Bazley against Temple for masses 3/2, 1 and 50 and charges −3/4, −1 and 4

In the 3D continuum (ħ = 1), three particles with masses 3/2, 1 and 50 and charges −3/4, −1 and 4 have
H = p₁²/3 + p₂²/2 + p₃²/100 + 3/(4r₁₂) − 3/r₁₃ − 4/r₂₃.
E is the bottom of the spectrum at zero total momentum.

Final and intermediate bounds are rounded outwards (lower ones down, upper ones up), with the masses around a fixed centre rounded up. Gaps come from the printed bounds.

1. Bazley's projection. Since p₃² = (p₁ + p₂)² = p₁²/10 − p₂²/9 + (10/9)(0.9p₁ + p₂)², the kinetic energy is at least that of masses 1.50 and 1.01 around a fixed centre. Without 3/(4r₁₂) the ground state is exp(−9r₁₃/2 − 4.04r₂₃), at −27/4 − 8.08 = −14.83, and the next level is 81/16 higher. That alone gives E ≥ −14.83. The bare ground state has ⟨r₁₂⟩ = 3/9 + 3/8.08 − (3·(9/2)² + 7·(9/2)·4.04 + 3·4.04²)/(2·8.54³) ≤ 0.5144, so by Cauchy–Schwarz 3/(4r₁₂) is at least (3/4)/0.5144 times its projector. That lifts this one state and leaves the next level where it is.
E ≥ −14.83 + min((3/4)/0.5144, 81/16) ≥ −13.372. It also shows that H's second level is at least −9.768.

2. Unscreened exponents. For ψ = exp(−4.37r₁₃ − 3.92r₂₃),
Hψ/ψ = −43180399/3000000 + 11/(15000r₁₃) − 0.0016/r₂₃ + 3/(4r₁₂) − 0.342608·cos θ, with θ the angle at 3.
1/r₁₃ has mean and standard deviation 4.37, and 1/r₂₃ has 3.92; cos θ has mean 0 and variance 1/3. These are independent. Particle 2's cloud has the potential 1/r − (3.92 + 1/r)e^(−7.84r), and ⟨1/r₁₂²⟩ = ∫k dk/((1 + k²/76.3876)(1 + k²/61.4656))².
⟨1/r₁₂⟩ = 4.37·3.92·(4.37² + 3·4.37·3.92 + 3.92²)/8.29³ ≈ 2.581469
⟨1/r₁₂²⟩ = 2·17.1304²·34.4633/3.7305² − 8·17.1304⁴·ln(4.37/3.92)/3.7305³ ≈ 11.37990, so Var(1/r₁₂) ≈ 4.7159
⟨1/(r₁₂r₁₃)⟩ = 4.37²·3.92·12.21/8.29² ≈ 13.30012, so their covariance is about 2.0191
⟨1/(r₁₂r₂₃)⟩ = 3.92²·4.37·12.66/8.29² ≈ 12.37024, so their covariance is about 2.2509
⟨cos θ/r₁₂⟩ = 17.1304²/8.29³ ≈ 0.51508
H's mean is −43180399/3000000 + (11/15000)·4.37 − 0.0016·3.92 + (3/4)·2.581469, between −12.461 and −12.460, so E ≤ −12.460. Its variance, about ((11/15000)·4.37)² + (0.0016·3.92)² + 0.342608²/3 + (9/16)·4.7159 + 0.0011·2.0191 − 0.0024·2.2509 − 0.513912·0.51508, is at most 2.424.
Temple's inequality, mean − variance/(second level − mean), gives E ≥ −12.461 − 2.424/(12.460 − 9.768) ≥ −13.362.

3. Screened exponents. For ψ = exp(−4r₁₃ − 3.7r₂₃),
Hψ/ψ = −374257/30000 − 19/(75r₁₃) − 0.226/r₂₃ + 3/(4r₁₂) − 0.296·cos θ.
1/r₁₃ has mean and standard deviation 4, and 1/r₂₃ has 3.7.
⟨1/r₁₂⟩ = 4·3.7·(4² + 3·4·3.7 + 3.7²)/7.7³ ≈ 2.40187
⟨1/r₁₂²⟩ = 2·14.8²·29.69/2.31² − 8·14.8⁴·ln(4/3.7)/2.31³ ≈ 9.84870, so Var(1/r₁₂) ≈ 4.0797
⟨1/(r₁₂r₁₃)⟩ = 4²·3.7·11.4/7.7² ≈ 11.3827, so their covariance is about 1.7752
⟨1/(r₁₂r₂₃)⟩ = 3.7²·4·11.7/7.7² ≈ 10.8061, so their covariance is about 1.9192
⟨cos θ/r₁₂⟩ = 14.8²/7.7³ ≈ 0.47979
H's mean is −374257/30000 − (19/75)·4 − 0.226·3.7 + (3/4)·2.40187, between −12.524 and −12.523, so E ≤ −12.523. Its variance, about ((19/75)·4)² + (0.226·3.7)² + 0.296²/3 + (9/16)·4.0797 − 0.38·1.7752 − 0.339·1.9192 − 0.444·0.47979, is at most 2.512.
Temple's inequality gives E ≥ −12.524 − 2.512/(12.523 − 9.768) ≥ −13.436.

4. Retuned exponents, aimed at Temple's bound. For ψ = exp(−4.24r₁₃ − 3.8r₂₃),
Hψ/ψ = −2538133/187500 − 166/(1875r₁₃) − 0.124/r₂₃ + 3/(4r₁₂) − 0.32224·cos θ.
1/r₁₃ has mean and standard deviation 4.24, and 1/r₂₃ has 3.8.
⟨1/r₁₂⟩ = 4.24·3.8·(4.24² + 3·4.24·3.8 + 3.8²)/8.04³ ≈ 2.503475
⟨1/r₁₂²⟩ = 2·16.112²·32.4176/3.5376² − 8·16.112⁴·ln(4.24/3.8)/3.5376³ ≈ 10.70275, so Var(1/r₁₂) ≈ 4.4354
⟨1/(r₁₂r₁₃)⟩ = 4.24²·3.8·11.84/8.04² ≈ 12.51281, so their covariance is about 1.8981
⟨1/(r₁₂r₂₃)⟩ = 3.8²·4.24·12.28/8.04² ≈ 11.63106, so their covariance is about 2.1179
⟨cos θ/r₁₂⟩ = 16.112²/8.04³ ≈ 0.49949
H's mean is −2538133/187500 − (166/1875)·4.24 − 0.124·3.8 + (3/4)·2.503475, between −12.506 and −12.505, so E ≤ −12.505. Its variance, about ((166/1875)·4.24)² + (0.124·3.8)² + 0.32224²/3 + (9/16)·4.4354 − 0.1328·1.8981 − 0.186·2.1179 − 0.48336·0.49949, is at most 2.006.
Temple's inequality gives E ≥ −12.506 − 2.006/(12.505 − 9.768) ≥ −13.239.

Result: −13.239 ≤ E ≤ −12.523. Relative to the trial state's total binding, 12.523, the gaps are 18.4% (no repulsion), 6.8% (Bazley), 6.7% (Temple, unscreened exponents), 7.3% (Temple, screened exponents) and 5.7% (Temple, retuned exponents). A large basis gives −12.557 (uncertified), 0.682 above the lower bound and 0.034 below the upper. By Eckart's inequality, the ground state's weight in exp(−4r₁₃ − 3.7r₂₃) is at least (12.523 − 9.768)/(13.239 − 9.768) ≥ 0.79.

Second case. Three particles with masses 3/2, 1 and 50 and charges −3/2, −1 and 4 have
H = p₁²/3 + p₂²/2 + p₃²/100 + 3/(2r₁₂) − 6/r₁₃ − 4/r₂₃.

1. Bazley's projection. Since p₃² = (p₁ + p₂)² = 2p₁²/3 − 2p₂² + 3((1/3)p₁ + p₂)², the kinetic energy is at least that of masses 1.48 and 1.05 around a fixed centre. Without 3/(2r₁₂) the ground state is exp(−8.88r₁₃ − 4.2r₂₃), at −26.64 − 8.4 = −35.04, and the next level is 6.3 higher. That alone gives E ≥ −35.04. The bare ground state has ⟨r₁₂⟩ = 3/17.76 + 3/8.4 − (3·8.88² + 7·8.88·4.2 + 3·4.2²)/(2·13.08³) ≤ 0.4031, so by Cauchy–Schwarz 3/(2r₁₂) is at least (3/2)/0.4031 times its projector.
E ≥ −35.04 + min((3/2)/0.4031, 6.3) ≥ −31.319. It also shows that H's second level is at least −28.74.

2. Unscreened exponents. For ψ = exp(−8.74r₁₃ − 3.92r₂₃),
Hψ/ψ = −5109491/150000 + 11/(7500r₁₃) − 0.0016/r₂₃ + 3/(2r₁₂) − 0.685216·cos θ, with θ the angle at 3.
1/r₁₃ has mean and standard deviation 8.74, and 1/r₂₃ has 3.92; cos θ has mean 0 and variance 1/3. These are independent. Particle 2's cloud has the potential 1/r − (3.92 + 1/r)e^(−7.84r), and ⟨1/r₁₂²⟩ = ∫k dk/((1 + k²/305.5504)(1 + k²/61.4656))².
⟨1/r₁₂⟩ = 8.74·3.92·(8.74² + 3·8.74·3.92 + 3.92²)/12.66³ ≈ 3.284712
⟨1/r₁₂²⟩ = 2·34.2608²·91.754/61.0212² − 8·34.2608⁴·ln(8.74/3.92)/61.0212³ ≈ 18.95122, so Var(1/r₁₂) ≈ 8.1619
⟨1/(r₁₂r₁₃)⟩ = 8.74²·3.92·16.58/12.66² ≈ 30.97605, so their covariance is about 2.2677
⟨1/(r₁₂r₂₃)⟩ = 3.92²·8.74·21.4/12.66² ≈ 17.93205, so their covariance is about 5.0560
⟨cos θ/r₁₂⟩ = 34.2608²/12.66³ ≈ 0.57849
H's mean is −5109491/150000 + (11/7500)·8.74 − 0.0016·3.92 + (3/2)·3.284712, between −29.130 and −29.129, so E ≤ −29.129. Its variance, about ((11/7500)·8.74)² + (0.0016·3.92)² + 0.685216²/3 + (9/4)·8.1619 + 0.0044·2.2677 − 0.0048·5.0560 − 2.055648·0.57849, is at most 17.32.
Temple's inequality, mean − variance/(second level − mean), gives E ≥ −29.130 − 17.32/(29.129 − 28.74) ≥ −73.655.

3. Screened exponents. For ψ = exp(−8.6r₁₃ − 2.8r₂₃),
Hψ/ψ = −44087/1500 − 71/(750r₁₃) − 1.144/r₂₃ + 3/(2r₁₂) − 0.4816·cos θ.
1/r₁₃ has mean and standard deviation 8.6, and 1/r₂₃ has 2.8.
⟨1/r₁₂⟩ = 8.6·2.8·(8.6² + 3·8.6·2.8 + 2.8²)/11.4³ ≈ 2.503661
⟨1/r₁₂²⟩ = 2·24.08²·81.8/66.12² − 8·24.08⁴·ln(8.6/2.8)/66.12³ ≈ 11.25698, so Var(1/r₁₂) ≈ 4.9887
⟨1/(r₁₂r₁₃)⟩ = 8.6²·2.8·14.2/11.4² ≈ 22.62734, so their covariance is about 1.0959
⟨1/(r₁₂r₂₃)⟩ = 2.8²·8.6·20/11.4² ≈ 10.37612, so their covariance is about 3.3659
⟨cos θ/r₁₂⟩ = 24.08²/11.4³ ≈ 0.39138
H's mean is −44087/1500 − (71/750)·8.6 − 1.144·2.8 + (3/2)·2.503661, between −29.654 and −29.653, so E ≤ −29.653. Its variance, about ((71/750)·8.6)² + (1.144·2.8)² + 0.4816²/3 + (9/4)·4.9887 − 0.284·1.0959 − 3.432·3.3659 − 1.4448·0.39138, is at most 9.797.
Temple's inequality gives E ≥ −29.654 − 9.797/(29.653 − 28.74) ≥ −40.385.

4. Retuned exponents, aimed at Temple's bound. For ψ = exp(−8.7r₁₃ − 2.84r₂₃),
Hψ/ψ = −30.100356 − 0.026/r₁₃ − 1.1032/r₂₃ + 3/(2r₁₂) − 0.49416·cos θ.
1/r₁₃ has mean and standard deviation 8.7, and 1/r₂₃ has 2.84.
⟨1/r₁₂⟩ = 8.7·2.84·(8.7² + 3·8.7·2.84 + 2.84²)/11.54³ ≈ 2.538319
⟨1/r₁₂²⟩ = 2·24.708²·83.7556/67.6244² − 8·24.708⁴·ln(8.7/2.84)/67.6244³ ≈ 11.56860, so Var(1/r₁₂) ≈ 5.1255
⟨1/(r₁₂r₁₃)⟩ = 8.7²·2.84·14.38/11.54² ≈ 23.21155, so their covariance is about 1.1282
⟨1/(r₁₂r₂₃)⟩ = 2.84²·8.7·20.24/11.54² ≈ 10.66485, so their covariance is about 3.4560
⟨cos θ/r₁₂⟩ = 24.708²/11.54³ ≈ 0.39724
H's mean is −30.100356 − 0.026·8.7 − 1.1032·2.84 + (3/2)·2.538319, between −29.653 and −29.652, so E ≤ −29.652. Its variance, about (0.026·8.7)² + (1.1032·2.84)² + 0.49416²/3 + (9/4)·5.1255 − 0.078·1.1282 − 3.3096·3.4560 − 1.48248·0.39724, is at most 9.367.
Temple's inequality gives E ≥ −29.653 − 9.367/(29.652 − 28.74) ≥ −39.924.

Result: −31.319 ≤ E ≤ −29.653. Relative to the trial state's total binding, 29.653, the gaps are 18.2% (no repulsion), 5.6% (Bazley), 148% (Temple, unscreened exponents), 36.2% (Temple, screened exponents) and 34.6% (Temple, retuned exponents). A large basis gives −29.714 (uncertified). By Eckart's inequality, the ground state's weight in exp(−8.6r₁₃ − 2.8r₂₃) is at least (29.653 − 28.74)/(31.319 − 28.74) ≥ 0.35.